Ground state of 27 particles with the Coulomb repulsion 1/r on a prolate spheroid

27 identical classical particles lie on the spheroid ρ² + (z/2)² = 1 (ρ is the distance from the z axis). Each of the 351 pairs adds v = 1/r, with r the straight-line distance. Enclose the lowest energy E₀ over all configurations.

Bounds are rounded outwards (lower ones down, upper ones up). Gaps come from the printed bounds.

The tangent in r² at r = 2.88 gives v ≥ 0.52083 − 0.020932r² (rounded outwards). All points lie in a ball of squared radius 4, so Σ_pairs r² ≤ 2916, and E₀ ≥ 121.7. A regular 27-gon at ρ = 1 has the distances 0.232, 0.461, 0.684, 0.898, 1.099, 1.286, 1.455, 1.604, 1.732, 1.836, 1.916, 1.97, 1.997. Unrounded, they give v = 4.31, 2.17, 1.46, 1.11, 0.910, 0.778, 0.687, 0.623, 0.577, 0.545, 0.522, 0.508, 0.501, so E₀ ≤ 397.

The best of 600 numerical descents (point group C2), with its particles grouped by place on the meridian, and with distances and energies from the unrounded positions:
particles | ρ | z | azimuths φ (°) | nearest r | Σv within
1 | 0.163 | 1.973 | 171 | 0.626 | 0
2 | 0.48 | 1.755 | 47 305 | 0.63 to 0.64 | 1.341
2 | 0.65 to 0.68 | 1.46 to 1.52 | 134 218 | 0.72 to 0.76 | 1.114
3 | 0.82 to 0.86 | 1.01 to 1.15 | 0 71 292 | 0.85 | 2.684
2 | 0.93 to 0.94 | 0.7 to 0.74 | 172 233 | 0.89 to 0.92 | 1.065
3 | 0.98 to 0.99 | 0.25 to 0.41 | 36 114 337 | 0.92 to 0.98 | 2.375
1 | 1 | 0 | 276 | 1.001 | 0
3 | 0.98 to 0.99 | −0.41 to −0.25 | 78 156 215 | 0.92 to 0.98 | 2.375
2 | 0.93 to 0.94 | −0.74 to −0.7 | 20 319 | 0.89 to 0.92 | 1.065
3 | 0.82 to 0.86 | −1.15 to −1.01 | 120 192 260 | 0.85 | 2.684
2 | 0.65 to 0.68 | −1.52 to −1.46 | 58 334 | 0.72 to 0.76 | 1.114
2 | 0.48 | −1.755 | 145 247 | 0.63 to 0.64 | 1.341
1 | 0.163 | −1.973 | 21 | 0.626 | 0
Pairs between rows add 199.864. The total, verified and rounded up, gives E₀ ≤ 217.03.

Let K(x, x′) = Σ_m K_m(s, s′) cos m(φ − φ′), s being the place on the meridian. If each K_m is a positive semidefinite form in a few functions of s, then Σ_ij K, with i = j included, is a sum of squares. Subtracting it and sharing the one-body terms among the pairs gives E₀ ≥ 351 min [v − 2K(x, x′) + W(x) + W(x′)] with W = −K(x, x)/26. With functions adapted to the trial configuration above, a semidefinite program picks K at sampled positions, and the minimum is then bounded rigorously on small cells that cover all positions. Its dual, the relaxed optimum, is a pair distribution that no configuration need have. The table gives its (uncertified) particle count and mean z in zones cut midway between the rows above, omitting zones with under 0.01 and merging neighbours whose means nearly coincide. Gaps are relative to 27a|v′(a)| = 31.7, with a = 0.851 the median nearest distance.
functions for m = 0, 1, … | relaxed optimum | lower bound | gap | seconds
6 3 2 | 0.67 at 1.96, 4.77 at 1.76, 0.89 at 1.5, 0.09 at 1.05, 3.61 at 0.65, 3.48 at 0.46, 0.03 at ≈0, 7.01 at −0.56, 0.05 at −1.1, 0.97 at −1.48, 4.23 at −1.74, 1.2 at −1.92 | 202.4 | 46% | 6.2
8 5 4 2 | 1.31 at 1.94, 2.45 at 1.82, 0.44 at 1.52, 4.73 at 1.08, 0.3 at 0.75, 4.28 at 0.38, 0.04 at −0.01, 4.25 at −0.39, 0.5 at −0.81, 4.62 at −1.09, 0.33 at −1.55, 2.16 at −1.82, 1.59 at −1.93 | 212.07 | 16% | 6.2
11 8 7 5 3 2 | 1.54 at 1.96, 0.57 at 1.86, 3.62 at 1.48, 1.97 at 1.1, 1.49 at 0.75, 3.6 at 0.41, 1.45 at ≈0, 3.56 at −0.42, 1.46 at −0.73, 2.09 at −1.1, 3.55 at −1.48, 0.62 at −1.87, 1.48 at −1.96 | 216.20 | 2.6% | 7.5
13 12 11 9 8 6 4 3 1 | 1.01 at 1.99, 1.9 at 1.72, 2.2 at 1.51, 2.57 at 1.08, 2.62 at 0.72, 1.62 at 0.36, 3.14 at ≈0, 1.64 at −0.36, 2.63 at −0.72, 2.57 at −1.08, 2.18 at −1.51, 1.92 at −1.72, 1 at −1.99 | 216.72 | 0.98% | 15
13 12 12 11 10 8 7 5 3 1 | 1 at 1.99, 2.04 at 1.71, 2.07 at 1.5, 2.63 at 1.07, 2.58 at 0.73, 1.66 at 0.35, 2.88 at 0.01, 1.83 at −0.33, 2.57 at −0.73, 2.76 at −1.08, 2 at −1.52, 1.99 at −1.71, 0.99 at −1.99 | 216.74 | 0.91% | 14

Of the best kernel's gap of 0.29 (with shares from unrounded values), 15% is the trial's Σ_ij K, led by m = 3 (4%). Passing from sampled positions to whole cells loses 39%, and the rest is pairs above the minimum.

The number n of particles with |z| < 2 cos(15π/32) ≈ 0.196 is 1 in the trial and 3.47 in the best kernel's relaxed optimum. Adding up the table's zones by their means would give 2.88, but the cut runs through a zone. Once n is fixed, pairs with two, one or no particles there can have separate minima. For n = 1 a new kernel gives 26 × 0.61748 + 325 × 0.61745 ≥ 216.72. One more kernel is made for n = 0 and one for n = 2 to 27 together (34 s in all), and each n takes the best bound from any kernel, the earlier ones included:
n | E, at least
0 to 8 | 216.74
9 to 11 | 216.75
12 to 13 | 216.76
14 to 16 | 216.77
17 to 19 | 216.78
20 to 21 | 216.79
22 to 24 | 216.80
25 to 26 | 216.81
27 | 216.82
No value of n is ruled out. In all, 216.74 ≤ E₀ ≤ 217.03, a gap of 0.91% against the tangent's 301%.